The best shape of cluster for the attractive Hubbard model on a two-dimensional net with 16-rings and five sites per cell at n = 1

Spin-½ electrons move on an infinite two-dimensional lattice with sites A, B, C, D and E in each cell. Each cell's bonds, with the far end's cell offset in brackets, are of two types:
  α: A–E, B–C, A–E(0,1), B–C(1,1)
  β: B–D, D–E
Coordination numbers are 2 for A, C and D, and 3 for B and E.

  H = −Σ_bonds t T_ij + Σ_sites (U/2) q_i²,

with T_ij = Σ_σ (c†_iσ c_jσ + h.c.) and q_i = n_i − 1. Here t = 1 and U = −4. There is n = 1 electron per site, and e is the ground-state energy per site.

Which of these clusters of four sites gives the highest lower bound on e? Sites are named by position, so B10 is site B of cell (1,0).
  (a) A00 D00 E00 E01
  (b) A00 A01 D01 E01
  (c) A00 B00 D00 E00

Bounds are rounded outwards (lower ones down, upper ones up), and probabilities so that they add up to 1; a tiny safety margin can shift even round values. Gaps come from the printed numbers.

Averaging a ground state over the lattice's symmetries keeps its energy and gives equivalent terms equal means. The equivalent sites are A ~ C and B ~ E. So if a cluster operator h has the same total coefficient, for each type of term, as one cell of H, then 5e = ⟨h⟩, which is at least the lowest level λ of h over all sectors of particle number and Sᶻ. Particle–hole symmetry makes a chemical potential unnecessary. A cluster's means refer to the lowest state of h, or to a mixture if there are several. A cell has four α bonds and two β bonds, so with the sites numbered as listed, equal weights are:
cluster | bonds | shape | weight of a bond (α, β) | of a site (A, B, D)
(a) | α 13 14, β 23 | path | 2, 2 | 2, 1, 1
(b) | α 14 24, β 34 | star | 2, 2 | 1, 2, 1
(c) | α 14, β 23 34 | path | 4, 1 | 2, 1, 1

Upper bounds come from trial states. Uncorrelated sites, filled at random so as to minimize just the on-site terms, have energy −2. A BCS state (on-site pair amplitudes up to 0.39) gives e ≤ −2.5466. Separate strips holding 17/18 of the bonds, in matrix-product states of bond dimension 120, give e ≤ −2.5740. A gap is the distance from a lower bound to −2.5740, relative to the energy −2 + 2.5740 = 0.5740 gained over the uncorrelated sites.

N lists the particle numbers in one optimal mixture, with uncertified probabilities.
cluster | equal weights | optimized weights | gap | N | seconds
(a) | −3.0347 | −2.9231 | 61% | 3 (0.01), 4 (0.98), 5 (0.01) | <0.1
(b) | −2.8001 | −2.8001 | 39% | 2 (0.334), 4 (0.333), 6 (0.333) | <0.1
(c) | −3.3058 | −3.1015 | 92% | 3 (0.136), 4 (0.728), 5 (0.136) | <0.1

Cluster (b) is best either way. Reweighting helps (c) most, by 0.2043.

The weights of (c) round to
  h = −4 T_14 − 0.19 T_23 − 1.81 T_34 − 4 q_1² + 0.06 q_2² − 4.06 q_4² − 2 q_3².
With 0, 1, 2, … electrons the lowest levels are about −10.00, −10.65, −15.43, −15.509, −15.507, −15.509, −15.43, −10.65, −10.00. The proved minimum gives e ≥ −15.5093/5 ≥ −3.1019. A separate certificate, not shown, has less rounded coefficients, and its own minimum over all particle numbers gives −3.1015.

The weights of (a) round to
  h = −2.98 T_13 − 1.02 T_14 − 2 T_23 − 4 q_1² − 4.55 q_3² + 0.55 q_4² − 2 q_2².
The levels are about −10.00, −10.93, −14.00, −14.610, −14.615, −14.610, −14.00, −10.93, −10.00. The proved minimum gives e ≥ −14.6154/5 ≥ −2.9231.

For (b) the weights round to
  h = −4(T_14 + T_24)/2 − 2 T_34 − 4(q_1² + q_2²)/2 − 4 q_4² − 2 q_3².
The levels are about −10.00, −10.61, −14.000, −12.69, −14.000, −12.69, −14.000, −10.61, −10.00. The proved minimum gives e ≥ −14.0001/5 ≥ −2.8001.

The gap 0.2261 of (b) splits among the terms of H by the difference of their uncertified means:
term | coefficient per site | mean in the bound | in the best trial state | part of the gap
T_ij on α bonds | −0.8 | 1.02564 | 0.75686 | 0.2150
T_ij on β bonds | −0.4 | 1.02564 | 0.88750 | 0.0553
q_i² on A and C | −0.8 | 0.84615 | 0.83833 | 0.0063
q_i² on B and E | −0.8 | 0.69231 | 0.77073 | −0.0627
q_i² on D | −0.4 | 0.84615 | 0.81577 | 0.0122

Two shapes can share H, each adding its own λ. Pairing (b) with (a) gives −2.8000 and with (c) −2.8000.

Result: −2.8000 ≤ e ≤ −2.5740, a gap of 39%. The lower bound comes from pairing (b) with (a), by a separate certificate that is not shown. The best mean-field energy found, −2.5466, is too high by 0.0274 to 0.2534.

With U tripled, the optimized bounds become (a) −6.3858, (b) −6.3449 and (c) −6.5331, so the lead is unchanged.